Order of two Bloch levels at Γ in a tetragonal lattice with space group P4/nmm

A particle in the infinite continuum has H = −∇² + V, with

V = −0.2 C₁ − 0.3 C₂ − 0.5 C₃
C₁ = sin x sin z + sin y sin z
C₂ = sin x sin y
C₃ = sin x sin y cos z

The coordinates are the phases bᵢ·r of the cell's reciprocal basis, so ∇² = ∂x² + ∂y² + 0.75∂z², with energies in units of ħ²b₁²/2m. Reciprocal vectors G = (h, j, l) have integer entries, and |G|² = h² + j² + 0.75l².

At Bloch vector k = (0, 0, 0), sector A is even under (x, y, z) → (−x + π, y, z), and odd under (x + π, y + π, −z) and (y, x, z). Sector B is even under (x, −y + π, z), and odd under (−x + π, y, z) and (x + π, −y, −z). Bound their lowest levels, E_A and E_B, and Δ = E_B − E_A.

Bounds are rounded outwards (lower ones down, upper ones up). Percentages, and bounds on Δ for this V, come from the printed numbers.

Term by term V ≥ −(0.2×2 + 0.3×1 + 0.5×1) = −1.2, and subdividing the cell proves V ≥ v = −0.941.

Sector A has symmetrized waves of kinetic energy 1, 1.75, 4, …, of which eight are needed.

function | kinetic energy t | mean square
f₁ = sin x − sin y | 1 | 1
f₂ = sin x cos z − sin y cos z | 1.75 | 1/2
f₃ = sin x cos 2z − sin y cos 2z | 4 | 1/2
f₄ = cos 2x sin z − cos 2y sin z | 4.75 | 1/2
f₅ = cos 2x sin y − sin x cos 2y | 5 | 1/2
f₆ = cos 2x sin y cos z − sin x cos 2y cos z | 5.75 | 1/4
f₇ = cos 2x sin 2z − cos 2y sin 2z | 7 | 1/2
f₈ = cos 2x sin y cos 2z − sin x cos 2y cos 2z | 8 | 1/4

C₁f₁ = −(1/2) f₄
C₂f₁ = −(1/2) f₁ − (1/2) f₅
C₃f₁ = −(1/2) f₂ − (1/2) f₆
Vf₁ = 0.15 f₁ + 0.25 f₂ + 0.1 f₄ + 0.15 f₅ + 0.25 f₆
C₁f₂ = −(1/4) f₇
C₂f₂ = −(1/2) f₂ − (1/2) f₆
C₃f₂ = −(1/4) f₁ − (1/4) f₃ − (1/4) f₅ − (1/4) f₈
Vf₂ = 0.125 f₁ + 0.15 f₂ + 0.125 f₃ + 0.125 f₅ + 0.15 f₆ + 0.05 f₇ + 0.125 f₈

So f₁ has energy θ = 1 + 0.15 = 1.15, and squared couplings (after normalization) w₂ = 0.25²/2 = 0.03125, w₄ = 0.1²/2 = 0.005, w₅ = 0.15²/2 = 0.01125 and w₆ = 0.25²/4 = 0.015625. Orthogonal to f₁ and f₂, H ≥ t + v ≥ 4 − 0.941 = 3.059. So E = 1.103 is a lower bound if the Schur complement of H − E on f₁ and f₂ is nonnegative. Each other function lowers that by at most the product of its couplings over t + v − E, which leaves [[a, b], [b, c]], with
a = 0.047 − 0.005/2.706 − 0.01125/2.956 − 0.015625/3.706 ≥ 0.0371
c = 0.3985 − 0.0078125/1.956 − 0.0078125/2.956 − 0.005625/3.706 − 0.00125/4.956 − (1/256)/5.956 ≥ 0.3894
|b| = |0.125 − 0.009375/2.956 − 0.009375/3.706| ≤ 0.1193
As a > 0 and ac ≥ b², E_A ≥ 1.103. From above, f₁ + u f₂ has energy (1.15 + 0.25 u + 0.95 u²)/(1 + 0.5 u²), and u = −0.32 gives E_A ≤ 1.111.

Sector B starts at t = 1, 1.75, 2.75, …, of which twelve are needed.

function | t | mean square
g₁ = cos x | 1 | 1/2
g₂ = cos x sin y sin z | 2.75 | 1/8
g₃ = cos x cos 2z | 4 | 1/4
g₄ = sin 2x sin z | 4.75 | 1/4
g₅ = sin 2x sin y | 5 | 1/4
g₆ = cos x cos 2y | 5 | 1/4
g₇ = sin 2x sin y cos z | 5.75 | 1/8
g₈ = sin 2x sin 2z | 7 | 1/4
g₉ = sin 2x sin y cos 2z | 8 | 1/8
g₁₀ = cos x cos 2y cos 2z | 8 | 1/8
g₁₁ = sin 2x cos 2y sin z | 8.75 | 1/8
g₁₂ = sin 2x cos 2y sin 2z | 11 | 1/8

C₁g₁ = g₂ + (1/2) g₄
C₂g₁ = (1/2) g₅
C₃g₁ = (1/2) g₇
Vg₁ = −0.2 g₂ − 0.1 g₄ − 0.15 g₅ − 0.25 g₇
C₁g₂ = (1/4) g₁ − (1/4) g₃ + (1/4) g₅ − (1/4) g₆ − (1/4) g₉ + (1/4) g₁₀
C₂g₂ = (1/4) g₄ − (1/4) g₁₁
C₃g₂ = (1/8) g₈ − (1/8) g₁₂
Vg₂ = −0.05 g₁ + 0.05 g₃ − 0.075 g₄ − 0.05 g₅ + 0.05 g₆ − 0.0625 g₈ + 0.05 g₉ − 0.05 g₁₀ + 0.075 g₁₁ + 0.0625 g₁₂

Here θ = 1, and w₂ = 0.2²/4 = 0.01, w₄ = 0.1²/2 = 0.005, w₅ = 0.15²/2 = 0.01125 and w₇ = 0.25²/4 = 0.015625. Keeping g₁ and g₂, with E = 0.808 below 1.75 − 0.941:
a = 0.192 − 0.005/3.001 − 0.01125/3.251 − 0.015625/4.001 ≥ 0.1829
c = 0.4855 − 0.00125/2.251 − 0.0028125/3.001 − 0.0025/3.251 − (1/512)/5.251 − 0.00125/6.251 − (9/6400)/7.001 − (1/1024)/9.251 ≥ 0.4823
|b| = |−0.05 − 0.00375/3.001 − 0.00375/3.251| ≤ 0.0525
As a > 0 and ac ≥ b², E_B ≥ 0.808. From above, g₁ + u g₂ has energy (1 − 0.1 u + 0.6875 u²)/(1 + 0.25 u²), and u = 0.11 gives E_B ≤ 0.995.

So far −0.303 ≤ Δ ≤ −0.108, which already puts B lower. Now let P project on a sector's n functions of least kinetic energy, listed above or not. Ritz's upper bound ignores the rest. Schur's lower bound keeps the couplings to them, but lowers V to −0.941 among them. Aronszajn's lowers W = V + 0.941 ≥ 0 to WP(PWP)⁻¹PW, and also bounds the second level, which Temple's inequality needs.

sector | n | Ritz (upper) | Schur | Aronszajn | Temple | (upper − best lower)/splitting | time
A | 1 | 1.15 | 0.73 | 0.75 | 0.24 | 336% | 5 ms
A | 3 | 1.1102 | 1.1036 | 1.1037 | 1.0843 | 5.5% | 5 ms
A | 7 | 1.105280 | 1.105196 | 1.105197 | 1.104638 | 0.070% | 5 ms
A | 18 | 1.10520931 | 1.10520838 | 1.10520839 | 1.10519587 | 0.00077% | 6 ms
B | 1 | 1.00 | 0.80 | 0.80 | no bound | 168% | 4 ms
B | 3 | 0.9944 | 0.9841 | 0.9843 | 0.9489 | 8.5% | 4 ms
B | 8 | 0.9896 | 0.9854 | 0.9854 | 0.9683 | 3.5% | 5 ms
B | 18 | 0.986232 | 0.986220 | 0.986220 | 0.986093 | 0.010% | 6 ms
B | 41 | 0.98622165 | 0.98622163 | 0.98622163 | 0.98622132 | 1.7×10⁻⁵% | 8 ms

Hence −0.11898768 ≤ Δ ≤ −0.11898674, and B is lower. Among all the levels at this k (uncertified), E_A is band 7 and E_B is shared by bands 5 and 6.

First-order perturbation theory gives Δ = −0.15. Second order gives 1.15 − 0.03125/0.75 − 0.005/3.75 − 0.01125/4 − 0.015625/4.75 ≈ 1.10090 for A, which is provably too low, by about 3.6% of |Δ|. For B it gives 1 − 0.01/1.75 − 0.005/3.75 − 0.01125/4 − 0.015625/4.75 ≈ 0.98685, which is provably too high, by about 0.53% of |Δ|.

With λV in place of V, the two unrounded second-order sums predict Δ ≈ −0.15 λ + 0.03595 λ².

λ | predicted | certified Δ
−1 | 0.186 | [0.187, 0.188]
0.25 | −0.0353 | [−0.0354, −0.0353]
0.5 | −0.0660 | [−0.0666, −0.0665]
1 | −0.114 | [−0.119, −0.118]
2 | −0.156 | [−0.202, −0.201]
4 | −0.0248 | [−0.387, −0.386]